Casimir bounds for a Heisenberg magnet on a trigonal bipyramid

Site i has spin sᵢ and spin vector Sᵢ (ħ = 1). Enclose the lowest eigenvalue E₀ of
  (a) H = 2S₁·S₂ + 2S₁·S₃ + S₁·S₄ + S₁·S₅ + 2S₂·S₃ + S₂·S₄ + S₂·S₅ + S₃·S₄ + S₃·S₅, with all spins 3/2
  (b) H = 5S₁·S₂ + 5S₁·S₃ + 4S₁·S₄ + 4S₁·S₅ + 5S₂·S₃ + 4S₂·S₄ + 4S₂·S₅ + 4S₃·S₄ + 4S₃·S₅, with spin 1/2 on sites 1, 2 and 3; 3/2 on sites 4 and 5
  (c) H = S₁·S₂ + S₁·S₃ + 2S₁·S₄ + 2S₁·S₅ + S₂·S₃ + 2S₂·S₄ + 2S₂·S₅ + 2S₃·S₄ + 2S₃·S₅, with all spins 1/2

(a) Giving each term its own lowest eigenvalue, E₀ ≥ −45. Larger blocks can do better, and the addition of angular momenta solves some of them.

If the spins of two groups of sites add up to p ≥ q, the scalar product of their spin vectors is at least −q(p + 1). Allowing stars (a site with some of its neighbours), write H as the sum of the left sides in
  S₁·(S₂ + S₃ + S₄ + S₅) ≥ −(3/2)·7 = −21/2
  S₂·(S₁ + S₃ + S₄ + S₅) ≥ −21/2
  S₃·(S₁ + S₂ + S₄ + S₅) ≥ −21/2
The shared terms add up: 1 + 1 = 2 for S₁·S₂, S₁·S₃, S₂·S₃. So E₀ ≥ −63/2 = −31.5.

Over all pairs of a group with total spin S, Σ Sᵢ·Sⱼ = [S(S+1) − Σ sᵢ(sᵢ+1)]/2. Allowing fully connected groups, write H as the sum of the left sides in
  S₁·S₂ + S₁·S₃ + S₁·S₄ + S₂·S₃ + S₂·S₄ + S₃·S₄ ≥ (0 − 4·(15/4))/2 = −15/2
  S₁·S₂ + S₁·S₃ + S₁·S₅ + S₂·S₃ + S₂·S₅ + S₃·S₅ ≥ −15/2
Here 1 + 1 = 2 for S₁·S₂, S₁·S₃, S₂·S₃. So E₀ ≥ −15. Allowing bipartite blocks (two groups with every bond between them) gains nothing.

For an upper bound, take the state with
  S₄ + S₅ (spin 3) and S₃ coupled to spin 3/2 up, with scalar product −6 and ⟨S₃ᶻ⟩ = −9/10, ⟨S₄ᶻ⟩ = ⟨S₅ᶻ⟩ = 6/5
  the singlet S₁·S₂ = −15/4
In a group of sites at its largest spin p, Sᵢ acts as sᵢ/p times the group's spin, and an inner bond gives sᵢsⱼ. The moments follow from a rule: if spins p and q are coupled to total spin S with Sᶻ = S, the first has the mean z component [S(S+1) + p(p+1) − q(q+1)]/(2S + 2). A bond between separate factors of the state gives ⟨Sᵢᶻ⟩⟨Sⱼᶻ⟩. This gives ⟨H⟩ = 2·(−15/4) − 3 − 3 = −27/2 = −13.5.

Hence −15 ≤ E₀ ≤ −13.5, a gap of 11% of the trial energy's depth below the spectrum's mean (at 0). Numerically (uncertified) E₀ ≈ −13.5000, so the lower bound has all of the slack.

(b) Term by term, E₀ ≥ −165/4.

Allowing stars, write H as the sum of the left sides in
  (3/2)S₁·(S₄ + S₅) ≥ −(3/2)·(1/2)·4 = −3
  (5/2)S₁·(S₂ + S₃ + S₄ + S₅) ≥ −(5/2)·(1/2)·5 = −25/4
  (3/2)S₂·(S₄ + S₅) ≥ −3
  (5/2)S₂·(S₁ + S₃ + S₄ + S₅) ≥ −25/4
  (3/2)S₃·(S₄ + S₅) ≥ −3
  (5/2)S₃·(S₁ + S₂ + S₄ + S₅) ≥ −25/4
Here 3/2 + 5/2 = 4 for S₁·S₄, S₁·S₅, S₂·S₄, S₂·S₅, S₃·S₄, S₃·S₅; 5/2 + 5/2 = 5 for S₁·S₂, S₁·S₃, S₂·S₃. So E₀ ≥ −111/4 = −27.75.

Allowing fully connected groups, write H as the sum of the left sides in
  (3/2)S₁·(S₄ + S₅) ≥ −3
  (3/2)S₂·(S₄ + S₅) ≥ −3
  (3/2)S₃·(S₄ + S₅) ≥ −3
  (5/2)[S₁·S₂ + S₁·S₃ + S₁·S₄ + S₂·S₃ + S₂·S₄ + S₃·S₄] ≥ (5/2)(0 − 3·(3/4) − 15/4)/2 = −15/2
  (5/2)[S₁·S₂ + S₁·S₃ + S₁·S₅ + S₂·S₃ + S₂·S₅ + S₃·S₅] ≥ −15/2
Here 3/2 + 5/2 = 4 for S₁·S₄, S₁·S₅, S₂·S₄, S₂·S₅, S₃·S₄, S₃·S₅; 5/2 + 5/2 = 5 for S₁·S₂, S₁·S₃, S₂·S₃. So E₀ ≥ −24. Allowing bipartite blocks gains nothing.

For an upper bound, take the state with
  S₁ + S₂ + S₃ (spin 3/2) and S₄ + S₅ (spin 3) coupled to spin 3/2 up, with scalar product −6 and ⟨S₁ᶻ⟩ = ⟨S₂ᶻ⟩ = ⟨S₃ᶻ⟩ = −3/10, ⟨S₄ᶻ⟩ = ⟨S₅ᶻ⟩ = 6/5
This gives ⟨H⟩ = 5·(1/4) + 5·(1/4) + 4·(−1) + 4·(−1) + 5·(1/4) + 4·(−1) + 4·(−1) + 4·(−1) + 4·(−1) = −81/4 = −20.25.

Hence −24 ≤ E₀ ≤ −20.25, a gap of 19% of the trial energy's depth below the spectrum's mean (at 0). Numerically E₀ ≈ −20.2500, so the lower bound has all of the slack.

(c) Term by term, E₀ ≥ −45/4.

Allowing stars, write H as the sum of the left sides in
  (1/2)S₁·(S₂ + S₃ + S₄ + S₅) ≥ −(1/2)·(1/2)·3 = −3/4
  (1/2)S₂·(S₁ + S₃ + S₄ + S₅) ≥ −3/4
  (1/2)S₃·(S₁ + S₂ + S₄ + S₅) ≥ −3/4
  (3/2)S₄·(S₁ + S₂ + S₃) ≥ −(3/2)·(1/2)·(5/2) = −15/8
  (3/2)S₅·(S₁ + S₂ + S₃) ≥ −15/8
Here 1/2 + 1/2 = 1 for S₁·S₂, S₁·S₃, S₂·S₃; 1/2 + 3/2 = 2 for S₁·S₄, S₁·S₅, S₂·S₄, S₂·S₅, S₃·S₄, S₃·S₅. So E₀ ≥ −6.

Allowing fully connected groups, write H as the sum of the left sides in
  2S₅·(S₁ + S₂ + S₃) ≥ −2·(1/2)·(5/2) = −5/2
  S₁·S₂ + S₁·S₄ + S₂·S₄ ≥ (3/4 − 3·(3/4))/2 = −3/4
  S₁·S₃ + S₁·S₄ + S₃·S₄ ≥ −3/4
  S₂·S₃ + S₂·S₄ + S₃·S₄ ≥ −3/4
Here 1 + 1 = 2 for S₁·S₄, S₂·S₄, S₃·S₄. So E₀ ≥ −19/4 = −4.75. Allowing bipartite blocks gains nothing.

For an upper bound, take the state with
  S₁ + S₂ + S₃ (spin 3/2) and S₄ + S₅ (spin 1) coupled to spin 1/2 up, with scalar product −5/2 and ⟨S₁ᶻ⟩ = ⟨S₂ᶻ⟩ = ⟨S₃ᶻ⟩ = 5/18, ⟨S₄ᶻ⟩ = ⟨S₅ᶻ⟩ = −1/6
This gives ⟨H⟩ = 1/4 + 1/4 + 2·(−5/12) + 2·(−5/12) + 1/4 + 2·(−5/12) + 2·(−5/12) + 2·(−5/12) + 2·(−5/12) = −17/4 = −4.25.

Hence −4.75 ≤ E₀ ≤ −4.25, a gap of 12% of the trial energy's depth below the spectrum's mean (at 0). Numerically E₀ ≈ −4.2500, so the lower bound has all of the slack.